A local average in the repulsive lattice gas on the trillium lattice

The infinite trillium lattice has sites A, B, C and D in each cell (x,y,z). The bonds are A–B, A–B(0,1,0), A–C, A–C(0,0,−1), A–D(0,1,−1), A–D(1,1,−1), B–C, B–C(−1,0,0), B–D, B–D(0,0,−1), C–D(1,0,0), C–D(1,1,0) and their translates, where a bare letter means cell 0. Each site holds n = 0 or 1 particles. The Boltzmann weight has a factor (1/4)^(nᵢnⱼ) for each bond. Bound ⟨nᵢ⟩ on site D, averaged over the lattice's symmetries, in any periodic Gibbs state.

Bounds are rounded outwards (lower ones down, upper ones up), and the gaps between them come from the printed numbers.

Averaging over lattice symmetries keeps a state Gibbs. In a Gibbs state any finite set of free sites has Boltzmann probabilities given its boundary (the Dobrushin–Lanford–Ruelle equations), but the boundary's distribution is unknown. So any quantity's average lies between its least and greatest conditional mean, and terms that average to zero by symmetry may be added to it first. The tables give these conditional means, with one boundary state for each distinct row of means, and in each ⟨X⟩ is the wanted average.

Let site 0 = A be free, with the boundary 1 = B, 2 = B(0,1,0), 3 = C, 4 = C(0,0,−1), 5 = D(0,1,−1), 6 = D(1,1,−1). Take X = n₀, Y = (n₁ + n₂ + n₃ + n₄ + n₅ + n₆)/6, V = (n₀n₁ + n₀n₂ + n₀n₃ + n₀n₄ + n₀n₅ + n₀n₆)/6 and W = (n₁n₃ + n₂n₅ + n₄n₆)/3. By symmetry ⟨X⟩ = ⟨Y⟩ and ⟨V⟩ = ⟨W⟩.
boundary | odds 0:1 | X | Y | V | W | X − (11/24)(X − Y) | X − (25/51)(X − Y) + (25/106)(V − W)
000000 | 1:1 | 1/2 | 0 | 0 | 0 | 0.271 | 13/51
000001 | 4:1 | 1/5 | 1/6 | 1/30 | 0 | 0.185 | 0.192
000011 | 16:1 | 1/17 | 1/3 | 1/51 | 0 | 113/612 | 0.198
000101 | 16:1 | 1/17 | 1/3 | 1/51 | 1/3 | 113/612 | 0.119
000111 | 64:1 | 1/65 | 1/2 | 1/130 | 1/3 | 0.238 | 0.176
001011 | 64:1 | 1/65 | 1/2 | 1/130 | 0 | 0.238 | 0.2548
001111 | 256:1 | 1/257 | 2/3 | 2/771 | 1/3 | 0.308 | 0.251
010111 | 256:1 | 1/257 | 2/3 | 2/771 | 2/3 | 0.308 | 0.172
011111 | 1024:1 | 1/1025 | 5/6 | 1/1230 | 2/3 | 0.382 | 0.252
111111 | 4096:1 | 1/4097 | 1 | 1/4097 | 1 | 0.458 | 0.2545
X − (11/24)(X − Y) is least at 000011 and 000101, so ⟨X⟩ ≥ 113/612. X − (25/51)(X − Y) + (25/106)(V − W) is greatest at 000000, so ⟨X⟩ ≤ 13/51.

Using every such identity gives a linear program for the boundary states' probabilities. Each row below adds one set of free sites, which replaces any that it contains. Gaps are relative to |⟨nᵢ⟩|, which is 0.209 at the last row's midpoint.
region added | unknowns | ⟨nᵢ⟩ ≥ | ⟨nᵢ⟩ ≤ | gap | time
each single site | 16 | 0.184 | 0.255 | 34% | <0.01 s
A, B | 272 | 0.198 | 0.224 | 12% | 0.05 s
A, B, C | 720 | 0.198 | 0.219 | 10% | 0.2 s

In row 2, the range is [0.0009, 0.385] from one region and its own symmetries alone, [0.187, 0.278] with identities between single sites and [0.198, 0.225] with those between pairs. With the weight (1/4)^(nᵢnⱼ) changed to w^(nᵢnⱼ), row 2 gives [0.159, 0.207] at w = 1/10, [0.177, 0.213] at w = 1/6, [0.236, 0.250] at w = 2/5 and [0.296, 0.301] at w = 3/5.